Envelope bounds from Coulomb and oscillator tangents

(a) A particle in three dimensions has H = −∇² + V with V = √(r² + 4)/2 − 2/(r + 2) (ħ²/2m = 1). E(n, ℓ) is the level with n radial nodes and angular momentum ℓ. Enclose E(0, 2), E(0, 4) and E(1, 5).
(b) As in (a), with V = √(r² + 4) − 2/(r + 2).
(c) As in (a), with V = 4√(r² + 4) − 2/(r + 2).

Bounds are rounded outwards (lower ones down, upper ones up). Percentage gaps come from the rounded numbers as printed.

(a) Here V′ = 2/(r + 2)² + r/(2√(r² + 4)), and
  (r²V′)′ = 8r/(r + 2)³ + r²(r² + 6)/(r² + 4)^(3/2) ≥ 0
  (V′/r)′ = −2(3r + 2)/(r²(r + 2)³) − r/(2(r² + 4)^(3/2)) ≤ 0
So V is convex in −1/r and concave in r². It lies above each tangent A − Z/r, with levels A − Z²/(2n + 2ℓ + 2)², and below each tangent B + ω²r², with levels B + ω(4n + 2ℓ + 3).

E(0, 2). The best Coulomb contact solves r³V′ = 18, near r = 3.30. At r = 10/3, Z = r²V′ = 25/32 + 125√34/153 and A = V + rV′ = 59√34/102 − 9/64, so E ≥ 59√34/102 − 9/64 − (25/192 + 125√34/918)² > 2.37. For the oscillator r³V′ = 49/2 near 3.66. At r = 7/2, ω² = V′/(2r) = 8/847 + √65/130 and B = V − rV′/2 = 81√65/520 − 58/121, so E ≤ 81√65/520 − 58/121 + 7√(8/847 + √65/130) < 2.65.

E(0, 4). The best Coulomb contact solves r³V′ = 50, near r = 4.63. At r = 9/2, Z = r²V′ = 162/169 + 729√97/776 and A = V + rV′ = 89√97/194 − 16/169, so E ≥ 89√97/194 − 16/169 − (81/845 + 729√97/7760)² > 3.38. For the oscillator r³V′ = 121/2 near 4.93. At r = 5, ω² = V′/(2r) = 1/245 + √29/116 and B = V − rV′/2 = 33√29/116 − 19/49, so E ≤ 33√29/116 − 19/49 + 11√(1/245 + √29/116) < 3.62.

E(1, 5). The best Coulomb contact solves r³V′ = 98, near r = 5.79. At r = 6, Z = r²V′ = 9/8 + 27√10/5 and A = V + rV′ = 19√10/10 − 1/16, so E ≥ 19√10/10 − 1/16 − (9/112 + 27√10/70)² > 4.25. For the oscillator r³V′ = 289/2 near 6.59. At r = 7, ω² = V′/(2r) = 1/567 + √53/212 and B = V − rV′/2 = 57√53/212 − 25/81, so E ≤ 57√53/212 − 25/81 + 17√(1/567 + √53/212) < 4.88.

The bounds, and their gap as a share of the state's kinetic energy, are
level | lower | upper | numerical (uncertified) | kinetic energy (uncertified) | gap
E(0, 2) | 2.37 | 2.65 | 2.582 | 0.891 | 31%
E(0, 4) | 3.38 | 3.62 | 3.558 | 1.22 | 20%
E(1, 5) | 4.25 | 4.88 | 4.726 | 1.61 | 39%

(b) Here V′ = 2/(r + 2)² + r/√(r² + 4), and
  (r²V′)′ = 8r/(r + 2)³ + 2r²(r² + 6)/(r² + 4)^(3/2) ≥ 0
  (V′/r)′ = −2(3r + 2)/(r²(r + 2)³) − r/(r² + 4)^(3/2) ≤ 0
So V is convex in −1/r and concave in r².

E(0, 2). The best Coulomb contact solves r³V′ = 18, near r = 2.72. At r = 8/3, Z = r²V′ = 13984/2205 and A = V + rV′ = 3883/735, so E ≥ 3883/735 − (6992/6615)² > 4.16. For the oscillator r³V′ = 49/2 near 3.00. At r = 3, ω² = V′/(2r) = 1/75 + √13/26 and B = V − rV′/2 = 17√13/26 − 13/25, so E ≤ 17√13/26 − 13/25 + 7√(1/75 + √13/26) < 4.57.

E(0, 4). The best Coulomb contact solves r³V′ = 50, near r = 3.76. At r = 11/3, Z = r²V′ = 242/289 + 1331√157/1413 and A = V + rV′ = 278√157/471 − 36/289, so E ≥ 278√157/471 − 36/289 − (121/1445 + 1331√157/14130)² > 5.67. For the oscillator r³V′ = 121/2 near 3.99. At r = 4, ω² = V′/(2r) = 1/144 + √5/20 and B = V − rV′/2 = 6√5/5 − 4/9, so E ≤ 6√5/5 − 4/9 + 11√(1/144 + √5/20) < 6.03.

E(1, 5). The best Coulomb contact solves r³V′ = 98, near r = 4.67. At r = 9/2, Z = r²V′ = 162/169 + 729√97/388 and A = V + rV′ = 89√97/97 − 16/169, so E ≥ 89√97/97 − 16/169 − (81/1183 + 729√97/5432)² > 7.00. For the oscillator r³V′ = 289/2 near 5.30. At r = 5, ω² = V′/(2r) = 1/245 + √29/58 and B = V − rV′/2 = 33√29/58 − 19/49, so E ≤ 33√29/58 − 19/49 + 17√(1/245 + √29/58) < 7.97.

The bounds, and their gap as a share of the state's kinetic energy, are
level | lower | upper | numerical (uncertified) | kinetic energy (uncertified) | gap
E(0, 2) | 4.16 | 4.57 | 4.485 | 1.33 | 31%
E(0, 4) | 5.67 | 6.03 | 5.950 | 1.86 | 19%
E(1, 5) | 7.00 | 7.97 | 7.754 | 2.49 | 39%

(c) Here V′ = 2/(r + 2)² + 4r/√(r² + 4), and
  (r²V′)′ = 8r/(r + 2)³ + 8r²(r² + 6)/(r² + 4)^(3/2) ≥ 0
  (V′/r)′ = −2(3r + 2)/(r²(r + 2)³) − 4r/(r² + 4)^(3/2) ≤ 0
So V is convex in −1/r and concave in r².

E(0, 2). The best Coulomb contact solves r³V′ = 18, near r = 1.85. At r = 9/5, Z = r²V′ = 162/361 + 2916√181/4525 and A = V + rV′ = 1048√181/905 − 100/361, so E ≥ 1048√181/905 − 100/361 − (27/361 + 486√181/4525)² > 12.99. For the oscillator r³V′ = 49/2 near 2.02. At r = 2, ω² = V′/(2r) = 1/32 + √2/2 and B = V − rV′/2 = 6√2 − 5/8, so E ≤ 6√2 − 5/8 + 7√(1/32 + √2/2) < 13.88.

E(0, 4). The best Coulomb contact solves r³V′ = 50, near r = 2.49. At r = 5/2, Z = r²V′ = 50/81 + 125√41/41 and A = V + rV′ = 132√41/41 − 16/81, so E ≥ 132√41/41 − 16/81 − (5/81 + 25√41/82)² > 16.36. For the oscillator r³V′ = 121/2 near 2.64. At r = 5/2, ω² = V′/(2r) = 8/405 + 4√41/41 and B = V − rV′/2 = 57√41/41 − 46/81, so E ≤ 57√41/41 − 46/81 + 11√(8/405 + 4√41/41) < 17.17.

E(1, 5). The best Coulomb contact solves r³V′ = 98, near r = 3.06. At r = 3, Z = r²V′ = 18/25 + 108√13/13 and A = V + rV′ = 88√13/13 − 4/25, so E ≥ 88√13/13 − 4/25 − (9/175 + 54√13/91)² > 19.44. For the oscillator r³V′ = 289/2 near 3.45. At r = 7/2, ω² = V′/(2r) = 8/847 + 4√65/65 and B = V − rV′/2 = 81√65/65 − 58/121, so E ≤ 81√65/65 − 58/121 + 17√(8/847 + 4√65/65) < 21.66.

The bounds, and their gap as a share of the state's kinetic energy, are
level | lower | upper | numerical (uncertified) | kinetic energy (uncertified) | gap
E(0, 2) | 12.99 | 13.88 | 13.755 | 2.92 | 30%
E(0, 4) | 16.36 | 17.17 | 17.023 | 4.26 | 19%
E(1, 5) | 19.44 | 21.66 | 21.264 | 5.87 | 38%